Stretching zero-point energy of 1,1,1-trichloro-2,2,2-trifluoroethane

Consider the 7 bonds of 1,1,1-trichloro-2,2,2-trifluoroethane (SMILES FC(F)(F)C(Cl)(Cl)Cl), leaving out all other motion: 1, 2 and 3 are C–Cl (1.784 Å, a = 1.74 Å⁻¹); 4 is C–C (1.564 Å, a = 1.76 Å⁻¹); 5, 6 and 7 are C–F (1.331 Å, a = 2.12 Å⁻¹). With Δrᵢ a bond's extension and aᵢ its Morse parameter, let xᵢ = aᵢΔrᵢ ∈ ℝ, pᵢ = −i∂/∂xᵢ and yᵢ = 1 − exp(−xᵢ). Wilson's kinetic matrix and B3LYP/def2-SVP force constants, rounded and without couplings under 0.4%, give symmetric matrices g and f. In cm⁻¹, H = p·gp + y·fy, with

p·gp = 5.71(p₁² + p₂² + p₃²) + 8.7p₄² + 10.3(p₅² + p₆² + p₇²) − 3(p₁p₂ + p₁p₃ + p₂p₃) − 2.7(p₁p₄ + p₂p₄ + p₃p₄) − 3.6(p₄p₅ + p₄p₆ + p₄p₇) − 4(p₅p₆ + p₅p₇ + p₆p₇),
y·fy = 25800(y₁² + y₂² + y₃²) + 33100y₄² + 37300(y₅² + y₆² + y₇²) + 7700(y₁y₂ + y₁y₃ + y₂y₃) + 3500(y₁y₄ + y₂y₄ + y₃y₄) + 460(y₁y₅ + y₂y₆ + y₃y₇) + 520(y₁y₆ + y₁y₇ + y₂y₅ + y₂y₇ + y₃y₅ + y₃y₆) + 4800(y₄y₅ + y₄y₆ + y₄y₇) + 9400(y₅y₆ + y₅y₇ + y₆y₇).

Bound its lowest eigenvalue E. All claims are about this model, not about experiment.

Bounds, including any figure marked "at least", are rounded outwards (lower ones down, upper ones up); within lower bounds, ε and d·η/2 are rounded up. The percentages below come from the printed numbers.

Uncoupled, each bond would be a Morse oscillator with energy √(gᵢᵢfᵢᵢ) − gᵢᵢ/4, in all 3·382.393 + 534.453 + 3·617.256 = 3533.400. Since |2gᵢⱼpᵢpⱼ| ≤ ε(gᵢᵢpᵢ² + gⱼⱼpⱼ²) for ε = |gᵢⱼ|/√(gᵢᵢgⱼⱼ), and likewise for f, paying for the cross terms leaves the shares (0.282, 0.282, 0.282, −0.149, 0.419, 0.419, 0.419) of the gᵢᵢ and (0.614, 0.614, 0.614, 0.613, 0.651, 0.651, 0.651) of the fᵢᵢ. With a share that is negative, this way of separating the bonds gives no useful bound.

Completing a square with any vector field F(x) gives p·gp ≥ div F − F·g⁻¹F. Take F = N(y − η) for a matrix N with diagonal d, so that div F = Σdᵢ(1 − yᵢ), and put η = f⁻¹d/2. What remains is a quadratic form, and

E ≥ tr N − d·η/2 whenever f − Nᵀg⁻¹N ⪰ 0.

For N = diag(209.1, 209.1, 209.1, 230.8, 434, 434, 434) that matrix has the pivots 14300, 14100, 13900, 20400, 11500, 8660, 53.4, and E ≥ 2160.1 − 4.08. The choice N = √(gf) makes the matrix vanish. Its trace is half the sum of the harmonic frequencies 488.0, 795.6, 795.6, 896.5, 1220.5, 1266.5, 1266.5, which before their rounding is at least 3364.60. It has d = (357.67, 357.67, 357.67, 503.05, 596.18, 596.18, 596.18) and η = (0.00492, 0.00492, 0.00492, 0.00551, 0.00602, 0.00602, 0.00602), whose unrounded values give d·η/2 ≤ 9.41.

From above, take the product of exp(−bᵢ(1 − mᵢ)xᵢ + bᵢyᵢ), with b = (67.22, 67.22, 67.22, 61.68, 60.18, 60.18, 60.18) and means ⟨y⟩ = m = (0.00528, 0.00528, 0.00528, 0.00591, 0.00625, 0.00625, 0.00625). Its energy is 1763.39 (kinetic) + 1763.32 (variances) + 10.44 (m·fm). Ritz's method multiplies it by polynomials in y. Each distance below is to the best opposite bound, 3355.19 or 3356.09, relative to the anharmonic correction 9.41.

method | bound | distance | time
N diagonal | ≥ 2156.02 | 12800% | 30 ms
N on bonds that meet (31 entries) | ≥ 3332.0 | 256% | 50 ms
N full (49 entries) | ≥ 3355.19 | 9.6% | 20 ms
degree 0 (1 function) | ≤ 3537.2 | 1930% | 50 ms
degree 2 (36 functions) | ≤ 3386.8 | 336% | 60 ms
degree 4 (330 functions) | ≤ 3362.0 | 72% | 70 ms
degree 6 (1716 functions) | ≤ 3357.2 | 21% | 100 ms
degree 8 (6435 functions) | ≤ 3356.09 | 9.6% | 500 ms

So 3355.19 ≤ E ≤ 3356.09 for 1,1,1-trichloro-2,2,2-trifluoroethane, and the uncoupled value is too high by at least 170.

Forcing some entries of N to zero, and maximizing its trace again, shows what the 5 kinds of pair with the largest |NᵢⱼNⱼᵢ| are worth; the loss is the fall in the lower bound. Couplings are relative to the geometric mean of the diagonal, and the correlation of the y's is the Ritz state's.

pairs | bonds | in g | in f | correlation | loss
(4,5) (4,6) (4,7) | C–C, C–F | −0.190 | 0.068 | −0.130 | 170
(1,4) (2,4) (3,4) | C–Cl, C–C | −0.192 | 0.060 | −0.129 | 170
(1,2) (1,3) (2,3) | C–Cl, C–Cl | −0.263 | 0.149 | −0.210 | 220
(5,6) (5,7) (6,7) | C–F, C–F | −0.194 | 0.126 | −0.156 | 200
(1,5) (2,6) (3,7) | C–Cl, C–F | 0 | 0.007 | −0.006 | 19

Gaps and ratios use the printed bounds unless stated. Intermediate decimals and uncertified values are each rounded from full precision. The final lower bound is that of the full N, kept to eight decimals.